Effective mass along ∇y from the ground state's density, in a rectangular lattice with plane group pg

In the infinite continuum, H = −∇² + (∇²√ρ)/√ρ has ground state √ρ, where

ρ = 1 + 0.15 C₁ − 0.4 C₂ − 0.4 C₃
C₁ = cos x
C₂ = sin x sin y
C₃ = cos x sin 2y

The coordinates are the phases of the reciprocal basis vectors, in which ∇² = ∂x² + 0.75∂y². For small k along ∇y the lowest band is φ|k|². Bound φ = m/m*, which is also a mean-field condensate's superfluid fraction at this density.

Bounds are rounded outwards (lower ones down, upper ones up). Percentages come from the printed numbers.

For periodic u, the state √ρ exp(iκ(y + u)) has energy κ²J, where J = ⟨ρ|∇(y + u)|²⟩ is a mean over the cell. The best u is exact to order κ², so φ = min J/0.75. Subdividing the cell proves 0.37 ≤ ρ ≤ 1.63, so φ ≥ 0.37. By Cauchy–Schwarz, any conserved current also gives a lower bound. A uniform one gives φ ≥ 1/⟨1/ρ⟩ ≥ 0.89, and straight streamlines (Leggett) the mean of each line's harmonic mean, φ ≥ 0.91. At fixed y, ρ averages to 1, so no u(y) improves on φ ≤ 1.

Any u has a residual r = ∇·ρ∇(y + u), and correcting it would lower J by exactly ⟨r (−∇·ρ∇)⁻¹ r⟩. Replacing ρ there by its extremes puts the minimum between J − R/0.37 and J − R/1.63, where R = ⟨r (−∇²)⁻¹ r⟩. These eleven waves are needed, with −∇²f = tf:

wave | t | mean square
f₁ = sin x cos y | 1.75 | 1/4
f₂ = cos x cos 2y | 4 | 1/4
f₃ = cos 2y | 3 | 1/2
f₄ = sin 2y | 3 | 1/2
f₅ = sin 2x sin y | 4.75 | 1/4
f₆ = sin 2x cos y | 4.75 | 1/4
f₇ = cos 2x cos 2y | 7 | 1/4
f₈ = cos 2x sin 2y | 7 | 1/4
f₉ = sin 2x sin 3y | 10.75 | 1/4
f₁₀ = sin 4y | 12 | 1/2
f₁₁ = cos 2x sin 4y | 16 | 1/4

∇y·∇C₁ = 0, ∇y·∇C₂ = 0.75 f₁ and ∇y·∇C₃ = 1.5 f₂. So u = 0 has r = −0.3 f₁ − 0.6 f₂ and R = 0.3²×(1/4)/1.75 + 0.6²×(1/4)/4 ≈ 0.03536, giving 0.872 ≤ φ ≤ 0.972, which gains nothing from below. Next vary u in f₁ and f₂.

−∇·(C₁∇f₁) = (11/8) f₆
−∇·(C₂∇f₁) = (3/8) f₄ − (7/8) f₈
−∇·(C₃∇f₁) = (5/16) f₅ + (17/16) f₉
−∇·(C₁∇f₂) = (3/2) f₃ + (5/2) f₇
−∇·(C₂∇f₂) = −(7/8) f₅ + (13/8) f₉
−∇·(C₃∇f₂) = (3/2) f₁₀ + 2 f₁₁

With coefficients c₁ and c₂, J = 0.75 + 0.15 c₁ + 0.3 c₂ + 0.4375 c₁² + c₂². Near its minimum, u = −0.17 f₁ − 0.15 f₂ has J ≈ 0.71464 and
r = −0.0025 f₁ + 0.03375 f₃ − 0.0255 f₄ + 0.03125 f₅ + 0.0350625 f₆ + 0.05625 f₇ + 0.0595 f₈ − 0.16975 f₉ − 0.09 f₁₀ − 0.12 f₁₁.
Then R ≈ 0.001887 (its largest parts being 36% from f₉, 18% from f₁₀ and 12% from f₁₁), so 0.9460 ≤ φ ≤ 0.9514. The best u has the symmetry of ∇y·∇ρ, and all such waves up to a cutoff give:

symmetrized waves in u | J/0.75 ≤ | φ ≥ | φ ≤ | width/(1 − φ) | time
8 with t ≤ 4 | 0.9525 | 0.9465 | 0.9512 | 9.4% | 0.9 ms
19 with t ≤ 10.75 | 0.9510 | 0.9485 | 0.9505 | 4.0% | 2 ms
43 with t ≤ 25 | 0.94999 | 0.94980 | 0.94995 | 0.30% | 11 ms
97 with t ≤ 52 | 0.9499039 | 0.9499000 | 0.9499030 | 0.0060% | 2 ms
216 with t ≤ 118.75 | 0.94990209 | 0.94990207 | 0.94990208 | 2.0×10⁻⁵% | 10 ms

So 1.05274008 ≤ m*/m ≤ 1.05274010. Second order in ρ − 1 gives 1 − 0.03536/0.75, which is provably too high, by about 5.9% of 1 − φ. Along ∇x, φ lies in [0.9525, 0.9526], so that direction is lighter.

Changing the modulation gives:

ρ | second order | certified φ
1 + 0.075 C₁ − 0.2 C₂ − 0.2 C₃ | 0.9882 | [0.9880, 0.9881]
1 − 0.4 C₂ − 0.4 C₃ | 0.9529 | [0.9505, 0.9506]
1 + 0.15 C₁ − 0.4 C₃ | 0.9700 | [0.9686, 0.9687]
1 + 0.15 C₁ − 0.4 C₂ | 0.9829 | [0.9824, 0.9825]